Relaxation rate of a kinetically constrained three-state chain

In equilibrium the sites of an infinite chain independently hold 0, 1 or 2, with probabilities 1/6, 1/2 and 1/3. Site i is redrawn at rate 1 in the surroundings 0·0, 0·1, 1·1, 1·2, 2·0, 2·1 (the dot is site i), and is frozen otherwise. Bound the generator's gap Δ.

All bounds are rounded outwards (lower ones down, upper ones up). The percentage width comes from the printed bounds.

Minus the generator is H = Σhᵢ, where hᵢ = g(1 − average over site i), and the rate g depends on the context, which is written with a dot for that site. A site with 1 on its right is always mobile, so that string can spread to free any site, and only constants are invariant.

On 2 free sites (in parentheses) between fixed ones, the slowest blocks of H are
0(00,01,02,10,11,20,21,22)0 (and 1 more with this spectrum): [[10,−3,−2,−3,0,−2,0,0], [−1,8,−2,0,−3,0,−2,0], [−1,−3,4,0,0,0,0,0], [−1,0,0,3,0,−2,0,0], [0,−1,0,0,3,0,−2,0], [−1,0,0,−3,0,9,−3,−2], [0,−1,0,0,−3,−1,7,−2], [0,0,0,0,0,−1,−3,4]]/6, characteristic polynomial x(x − 2)(6x² − 12x + 5)(2x² − 4x + 1)(3x² − 6x + 2), eigenvalues 0, (2 − √2)/2, (3 − √3)/3, (6 − √6)/6, (6 + √6)/6, …
0(00,01,10,11,12,20,21)2 (and 1 more with this spectrum): [[5,0,−3,0,0,−2,0], [0,5,0,−3,0,0,−2], [−1,0,8,−3,−2,−2,0], [0,−1,−1,6,−2,0,−2], [0,0,−1,−3,4,0,0], [−1,0,−3,0,0,4,0], [0,−1,0,−3,0,0,4]]/6, characteristic polynomial x(x − 1)²(6x² − 12x + 5)(2x² − 4x + 1), eigenvalues 0, (2 − √2)/2, (6 − √6)/6, 1 (×2), (6 + √6)/6, …

Upper bounds. A test function Σₓe^(ikx)uₓ gives Δ ≤ f/S, its Dirichlet form over its variance, per site. Below, [w] is 1 where the string w occurs and 0 elsewhere. For u = [222] at k = 0, f sums probability × rate × |change|² over one direction of each move that contributes: 1(2→0)22 1/54 × 1/6 × 1; 1(2→1)22 1/54 × 1/2 × 1; 22(2→0)0 1/162 × 1/6 × 1; 22(2→0)1 1/54 × 1/6 × 1; 22(2→1)0 1/162 × 1/2 × 1; 22(2→1)1 1/54 × 1/2 × 1. S is the Fourier sum of the covariances at all distances. The best few distinct bounds from each length of string, with k the best multiple of π/2 or π/3 for each u:
u | mean | covariance at distance 0, 1, … | k | S | f | Δ ≤
[0] | 1/6 | 5/36 | 0 | 5/36 | 5/48 | 3/4
[02] | 1/18 | 17/324, −1/324 | π | 19/324 | 31/648 | 31/38
[22] | 1/9 | 8/81, 2/81 | 0 | 4/27 | 7/81 | 7/12
[202] | 1/54 | 53/2916, −1/2916, 1/1458 | 2π/3 | 13/729 | 10/729 | 10/13
[222] | 1/27 | 26/729, 8/729, 2/729 | 0 | 46/729 | 7/243 | 21/46
Optimizing u on 1, 2, 3, 4, 5 sites (2, 6, 18, 54, 162 parameters, 0.1 s) gives Δ ≤ 3/4, 0.543, 0.359, 0.295, 0.257 at k = 0.

Lower bounds. Let εₘ be the least nonzero level of m consecutive terms with the worst fixed boundary. Terms more than 1 apart commute, so their products are ≥ 0, and ‖h‖ ≤ 1. Squaring the block and adding its translates, as Knabe did, then gives Δ ≥ (mεₘ − 1)/(m − 1), which no length below makes positive. More flexibly, a semidefinite program makes Σᵢⱼhᵢhⱼ/(m − |i − j|) − γΣhᵢ/m + Y⊗1 − 1⊗Y ≥ 0 on the block, where Y acts on the excited states of m − 1 terms, within each class of strings that they connect. Over all translates Y cancels and only distant products are missing, so H² ≥ γH and Δ ≥ γ.
m | largest matrix | εₘ ≥ | that boundary | unknowns in Y | γ | seconds
2 | 9 | 0.2928 | 0…0 | 18 | fails (≈ −0.23) | 0.04
3 | 27 | 0.0985 | 0…0 | 255 | fails (≈ −0.0052) | 0.1
4 | 81 | 0.1008 | 0…2 | 2934 | 0.0484 | 11
5 | 243 | 0.0911 | 0…2 | – | not run | 0.4

What mattered at m = 4. Each version of that inequality is limited by a worst block state (uncertified), whose products at distance 0, 1, … add up to about the best γ, in units of its energy. With Y = 0 it has 12, 38, 39, 11% of its energy on successive terms (averaged over degenerate states), whereas Y forces equal shares.
version | % of its energy in the leading contexts | products by distance | γ
Y = 0 | 1·2: 38, 2·0: 31, 0·0: 16, 2·1: 6, the rest: 9 | 1.000, −1.236, 0.067, 0.001 | none
no products beyond distance 1 | 1·2: 69, 2·0: 10, 1·1: 9, 0·0: 6, the rest: 6 | 1.000, −1.111 | none
full | 1·2: 79, 2·0: 8, 1·1: 5, 0·0: 4, the rest: 4 | 1.0000, −1.0488, 0.0951, 0.0022 | 0.0484

So 0.0484 ≤ Δ ≤ 0.257, a width of 81% of the upper bound.